Low levels of a Navarro–Frenk–White halo, bounded by tangent power laws

In the continuum in three dimensions, H = −½∇² + V(r) (ħ = 1, unit mass), with V(r) = −10 ln(1 + r)/r. A level (n,ℓ) has n radial nodes and angular momentum ℓ. Bound (0,0), (0,1), (0,2), (1,1), (0,3), (1,2), (0,4), (1,3) and (3,0), with errors relative to each level's binding energy.

Bounds are rounded outwards (lower ones down, upper ones up). Errors and gaps come from the printed numbers.

Here V′ = 10(ln(1 + r)/r − 1/(1 + r))/r is positive, and V″ = 10(2 + 3r)/(r²(1 + r)²) − 20 ln(1 + r)/r³. If V is a convex function of h(r), each tangent c + a h lies below V and bounds every level from below, by min–max. Concavity gives upper bounds. Any contact radius t is valid. The tables round the best t, and give the tangent's a and c, the level in the potential a h, and the bound that results. Errors are measured from the middle of the node count's intervals, in the last table.

For h = −1/r, rV″ + 2V′ = 10/(1 + r)² is positive, so V is convex in h. Then a = 10(ln(1 + t) − t/(1 + t)) and c = −10/(1 + t). The Coulomb levels give E ≥ c − 0.5a²/N², with N = n + ℓ + 1. This is best where t³V′ = 10t(ln(1 + t) − t/(1 + t)) equals N².
level | N | t | a | c | level of a h | lower | error
(0,0) | 1 | 0.76 | 1.335 | −5.682 | −0.891 | −6.58 | 7.4%
(0,1) | 2 | 1.39 | 2.897 | −4.184 | −1.049 | −5.24 | 4.9%
(0,2) | 3 | 2 | 4.3195 | −3.333 | −1.037 | −4.37 | 3.5%
(1,1) | 3 | 2 | 4.3195 | −3.333 | −1.037 | −4.37 | 12%
(0,3) | 4 | 2.7 | 5.786 | −2.703 | −1.046 | −3.75 | 2.8%
(1,2) | 4 | 2.7 | 5.786 | −2.703 | −1.046 | −3.75 | 9.0%
(0,4) | 5 | 3.5 | 7.2630 | −2.2222 | −1.0550 | −3.278 | 2.3%
(1,3) | 5 | 3.5 | 7.263 | −2.222 | −1.055 | −3.28 | 7.4%
(3,0) | 4 | 2.7 | 5.786 | −2.703 | −1.046 | −3.75 | 24%

For h = r², rV″ − V′ = 10(3 + 4r)/(r(1 + r)²) − 30 ln(1 + r)/r² is negative, so V is concave in h. Then a = 5(ln(1 + t)/t − 1/(1 + t))/t² and c = 5/(1 + t) − 15 ln(1 + t)/t. The oscillator gives E ≤ c + M√(0.5a), with M = 4n + 2ℓ + 3. This is best where t³V′ = 10t(ln(1 + t) − t/(1 + t)) equals 0.25M².
level | M | t | a | c | level of a h | upper | error
(0,0) | 3 | 1.07 | 0.8597 | −7.784 | 1.967 | −5.81 | 5.2%
(0,1) | 5 | 1.71 | 0.3659 | −6.900 | 2.139 | −4.76 | 4.7%
(0,2) | 7 | 2.4 | 0.1873 | −6.178 | 2.142 | −4.03 | 4.5%
(1,1) | 9 | 3.1 | 0.1099 | −5.608 | 2.110 | −3.49 | 11%
(0,3) | 9 | 3.1 | 0.1099 | −5.608 | 2.110 | −3.49 | 4.3%
(1,2) | 11 | 3.9 | 0.06687 | −5.092 | 2.011 | −3.08 | 10%
(0,4) | 11 | 3.9 | 0.06687 | −5.092 | 2.011 | −3.08 | 3.9%
(1,3) | 13 | 4.6 | 0.04630 | −4.725 | 1.978 | −2.74 | 10%
(3,0) | 15 | 5.5 | 0.03082 | −4.336 | 1.862 | −2.47 | 18%

For h = r, V″ = 10(2 + 3r)/(r²(1 + r)²) − 20 ln(1 + r)/r³ is negative, so V is concave in h. Then a = 10(ln(1 + t)/t − 1/(1 + t))/t and c = 10/(1 + t) − 20 ln(1 + t)/t. By scaling, E ≤ c + 0.5ε(2a)^(2/3), where ε is a node-count bound for −∇² + r.
level | ε | t | a | c | level of a h | upper | error
(0,0) | 2.3382 | 0.99 | 1.945 | −8.877 | 2.892 | −5.98 | 2.4%
(0,1) | 3.3613 | 1.63 | 1.307 | −8.063 | 3.189 | −4.87 | 2.5%
(0,2) | 4.2482 | 2.3 | 0.9394 | −7.352 | 3.234 | −4.11 | 2.6%
(1,1) | 4.8845 | 2.8 | 0.7630 | −6.904 | 3.237 | −3.66 | 6.5%
(0,3) | 5.051 | 3 | 0.70699 | −6.7420 | 3.1816 | −3.560 | 2.4%
(1,2) | 5.6298 | 3.6 | 0.5736 | −6.304 | 3.085 | −3.21 | 6.7%
(0,4) | 5.7945 | 3.7 | 0.55539 | −6.2375 | 3.1075 | −3.130 | 2.3%
(1,3) | 6.3322 | 4.4 | 0.4502 | −5.814 | 2.952 | −2.86 | 6.4%
(3,0) | 6.7868 | 4.9 | 0.3934 | −5.550 | 2.892 | −2.65 | 12%

A validated node count gives the true levels. They are shown with the gap between the best bounds above, the uncertified mean radius, and the local power 1 + rV″/V′ there:
level | E between | envelope gap | ⟨r⟩ | power
(0,0) | −6.126 and −6.125 | 9.8% | 1.03 | 0.28
(0,1) | −4.996 and −4.995 | 7.4% | 1.66 | 0.10
(0,2) | −4.221 and −4.220 | 6.2% | 2.33 | −0.03
(1,1) | −3.916 and −3.915 | 18% | 2.90 | −0.10
(0,3) | −3.6471 and −3.6470 | 5.2% | 3.03 | −0.12
(1,2) | −3.440 and −3.439 | 16% | 3.62 | −0.18
(0,4) | −3.2040 and −3.2039 | 4.6% | 3.78 | −0.19
(1,3) | −3.055 and −3.054 | 14% | 4.39 | −0.24
(3,0) | −3.015 and −3.014 | 36% | 4.87 | −0.27

Of the eight steps between these levels in order of energy, the envelopes prove (0,0) < (0,1) and (0,1) < (0,2). Convexity in −1/r itself (Baumgartner–Grosse–Martin) puts (1,1) above (0,2), (1,2) above (0,3) and (1,3) above (0,4), in fact by 0.31, 0.21 and 0.15. Concavity in r² puts (1,1) below (0,3) and (1,2) below (0,4), in fact by 0.27 and 0.24.